A lower bound worked in full for HCSi with Si–C–H at 120°, (3e, 3o)

The model geometry is linear, with these bond lengths in Å: Si–C 1.69; C–H 1.09. From there the angle Si–C–H is set to 120°. H is the Coulomb Hamiltonian of 3 electrons in the 3 natural orbitals of a ²A′ CASSCF/cc-pVDZ solution, with 9 inner orbitals (8 a′, 1 a″) kept full.

Orbitals (Cs labels; main atomic weights):
1 (a″): π(Si–C); C 2p 55%, Si 3p 44%
2 (a′): on C; C 2p 79%, C 2s 10%
3 (a″): π*(Si–C); Si 3p 55%, C 2p 45%

With E_pq = Σ_σ a†_pσ a_qσ, and leaving out the constant energy of the nuclei and inner orbitals, H = Σ h_pq E_pq + ½ Σ (pq|rs)(E_pq E_rs − δ_qr E_ps). The integrals below, rounded to whole millihartrees (mEh), define this finite model, whose lower bounds say nothing about the continuum. Those not related to them by permutation symmetry are zero.
h₁₁ = −1078, h₂₂ = −1180, h₃₃ = −844, h₁₃ = −178
(11|11) = 385, (22|22) = 526, (33|33) = 378, (11|22) = 381, (11|33) = 370, (22|33) = 375
(12|12) = 19, (13|13) = 111, (23|23) = 20
(11|13) = 63, (12|23) = 15, (13|22) = 121, (13|33) = 55

Enclose its lowest doublet energy E by a trial state and a certificate short enough to check.

Energy bounds are rounded outwards (lower ones down, upper ones up), and floors on eigenvalues and the certificate's constant are rounded down. Gaps come from the printed energies.

The determinant Φ with occupations |210⟩ has E₀ = 2h₁₁ + h₂₂ + (11|11) + 2(11|22) − (12|12) = −2208. These orthogonal functions have its spin:
E₃₁²Φ/2, with coupling to Φ (13|13) = 111, lies −2h₁₁ + 2h₃₃ − (11|11) + (33|33) − 2(11|22) + 2(22|33) + (12|12) − (23|23) = 448 above it
E₃₂E₂₁Φ, with squared norm 2 and coupling to Φ h₁₃ + (11|13) + (12|23) + (13|22) = 21
On Φ and these, H − E₀ has the lower triangle [0; 111, 448; 21, −32, 374]. The coefficients 1, −0.24, −0.07 give E ≤ −2208 − 29.6578/1.0674 ≤ −2235.78. Full CI, which is numerically exact, gives E ≤ −2236.880, so the correlation energy E₀ − E is 28.880 mEh.

On 3 electrons, H is a sum over pairs of K = (h + h′)/2 + v, where h and h′ act on the pair's two electrons and v is their repulsion. A doublet has on average 1.5 singlet and 1.5 triplet pairs. Each costs at least K's lowest eigenvalue for its spin (the D condition). The normalized pair 11 has 2×(−1078)/2 + 385 = −693.0, and 12 has (−1078 − 1180)/2 + 381 ± 19. Here are K's blocks, as rounded lower triangles, each with a floor on its eigenvalues that was proved by exact elimination.
Singlet 11, 13, 22, 33: [−693.0; −36.8, −480.0; 19.0, 21.2, −654.0; 111.0, −48.1, 20.0, −466.0] ≥ −741.0
Singlet 12, 23: [−729.0; 47.0, −617.0] ≥ −746.2
Triplet 12, 23: [−767.0; −17.0, −657.0] ≥ −769.6
Triplet 13: −702.0
So E ≥ −1.5×746.2 − 1.5×769.6 = −2273.7, a gap of 127% of the correlation energy.

Holes give the Q condition. The full shell has the Fock elements F₁₁ = −1078 + 385 + 2×381 − 19 + 2×370 − 111 = 679, F₂₂ = −1180 + 526 + 2×381 − 19 + 2×375 − 20 = 819, F₃₃ = −844 + 378 + 2×370 − 111 + 2×375 − 20 = 893 and F₁₃ = 167, and the energy tr(h + F) = −711. Its 3 holes have −F for h and the same repulsion, and form 1.5 singlet and 1.5 triplet pairs.
Singlet 11, 13, 22, 33: [−294.0; −29.0, −305.0; 19.0, 21.2, −293.0; 111.0, −40.3, 20.0, −515.0] ≥ −564.6
Singlet 12, 23: [−349.0; 52.5, −461.0] ≥ −481.8
Triplet 12, 23: [−387.0; −22.5, −501.0] ≥ −505.3
Triplet 13: −527.0
So E ≥ −711 − 1.5×564.6 − 1.5×527.0 = −2348.4, a gap of 386%.

Subtracting squares first does better. Let γ_pq = ⟨E_pq⟩ and Γ_pq,rs = Σ_στ ⟨a†_pσ a†_qτ a_sτ a_rσ⟩ = Γ_qp,sr = Γ_rs,pq in a real state, so that ⟨H⟩ = Σ h_pq γ_pq + ½ Σ (pr|qs) Γ_pq,rs. ‖B‖² is ⟨B†B⟩ summed over any spin components, P†_pq = a†_p↑a†_q↓ + a†_q↑a†_p↓ (one term if p = q), and σ_pq = a†_p σ a_q with Pauli's matrices.
s₁ = ‖P†₂₂ + 0.51P†₁₁ + 0.13P†₃₃‖² = 1.277 − 0.2601γ₁₁ − γ₂₂ − 0.0169γ₃₃ + 0.13005Γ₁₁,₁₁ + 0.5Γ₂₂,₂₂ + 0.00845Γ₃₃,₃₃ + 0.51Γ₁₁,₂₂ + 0.0663Γ₁₁,₃₃ + 0.13Γ₂₂,₃₃
s₂ = ‖σ₁₃ + 0.24σ₁₁ − 0.24σ₃₁ − 0.13σ₂₂‖² = 0.3456γ₁₁ + 0.0507γ₂₂ + 3γ₃₃ + 1.44γ₁₃ − 0.1728Γ₁₁,₁₁ + 0.0624Γ₁₂,₁₂ + 0.1248Γ₁₂,₂₁ − 2.1152Γ₁₃,₁₃ − 1.0576Γ₁₃,₃₁ − 0.0507Γ₂₂,₂₂ − 1.0944Γ₁₁,₁₃ + 1.44Γ₁₁,₃₃ + 0.3952Γ₁₂,₂₃ + 0.1976Γ₁₂,₃₂
s₃ = ‖P†₁₁ − 0.54P†₂₂ + 0.25P†₃₃‖² = 1.3541 − γ₁₁ − 0.2916γ₂₂ − 0.0625γ₃₃ + 0.5Γ₁₁,₁₁ + 0.1458Γ₂₂,₂₂ + 0.03125Γ₃₃,₃₃ − 0.54Γ₁₁,₂₂ + 0.25Γ₁₁,₃₃ − 0.135Γ₂₂,₃₃

In ⟨H⟩ − 64.6s₁ − 62.8s₂ − 29.6s₃, these coefficients change:
constant: −1.277×64.6 − 1.3541×29.6 ≥ −122.58
γ₁₁: −1078 + 0.2601×64.6 − 0.3456×62.8 + 29.6 ≈ −1053.3
γ₂₂: −1180 + 64.6 − 0.0507×62.8 + 0.2916×29.6 ≈ −1109.95
γ₃₃: −844 + 0.0169×64.6 − 3×62.8 + 0.0625×29.6 ≈ −1029.46
γ₁₃: −356 − 1.44×62.8 ≈ −446.43
Γ₁₁,₁₁: 192.5 − 0.13005×64.6 + 0.1728×62.8 − 0.5×29.6 ≈ 180.15
Γ₁₂,₁₂: 381 − 0.0624×62.8 ≈ 377.08
Γ₁₂,₂₁: 19 − 0.1248×62.8 ≈ 11.16
Γ₁₃,₁₃: 370 + 2.1152×62.8 ≈ 502.83
Γ₁₃,₃₁: 111 + 1.0576×62.8 ≈ 177.42
Γ₂₂,₂₂: 263 − 0.5×64.6 + 0.0507×62.8 − 0.1458×29.6 ≈ 229.57
Γ₃₃,₃₃: 189 − 0.00845×64.6 − 0.03125×29.6 ≈ 187.53
Γ₁₁,₁₃: 126 + 1.0944×62.8 ≈ 194.73
Γ₁₁,₂₂: 19 − 0.51×64.6 + 0.54×29.6 ≈ 2.04
Γ₁₁,₃₃: 111 − 0.0663×64.6 − 1.44×62.8 − 0.25×29.6 ≈ 8.89
Γ₁₂,₂₃: 30 − 0.3952×62.8 ≈ 5.18
Γ₁₂,₃₂: 242 − 0.1976×62.8 ≈ 229.59
Γ₂₂,₃₃: 20 − 0.13×64.6 + 0.135×29.6 ≈ 15.6
Sharing each, unrounded, among its equal moments gives new integrals, and a new K.
Singlet 11, 13, 22, 33: [−693.00; −20.14, −361.13; 2.04, 21.21, −650.82; 8.89, −80.06, 15.60, −654.40] ≥ −695.01
Singlet 12, 23: [−693.38; 5.78, −674.71] ≥ −695.03
Triplet 12, 23: [−715.71; −0.60, −714.71] ≥ −716.00
Triplet 13: at least −715.97
So E ≥ −122.58 − 1.5×695.03 − 1.5×716.00 ≥ −2239.13, a gap of 7.8%, and with the short trial state −2239.13 ≤ E ≤ −2235.78.

What each square buys, with the weights optimized afresh each time:
square | E ≥ with those up to it | E ≥ with all but it
s₁ | −2267.2 | −2264.1
s₂ | −2249.5 | −2267.2
s₃ | −2239.1 | −2249.5

A semidefinite program over all squares of aa, a†a† and a†a (DQG) certifies −2237.988 (a gap of 3.8%, in 0.02 s). Adding T1 and T2′, the sums of two squares of cubic operators whose three-electron terms cancel, gives −2236.881 (exact but for rounding).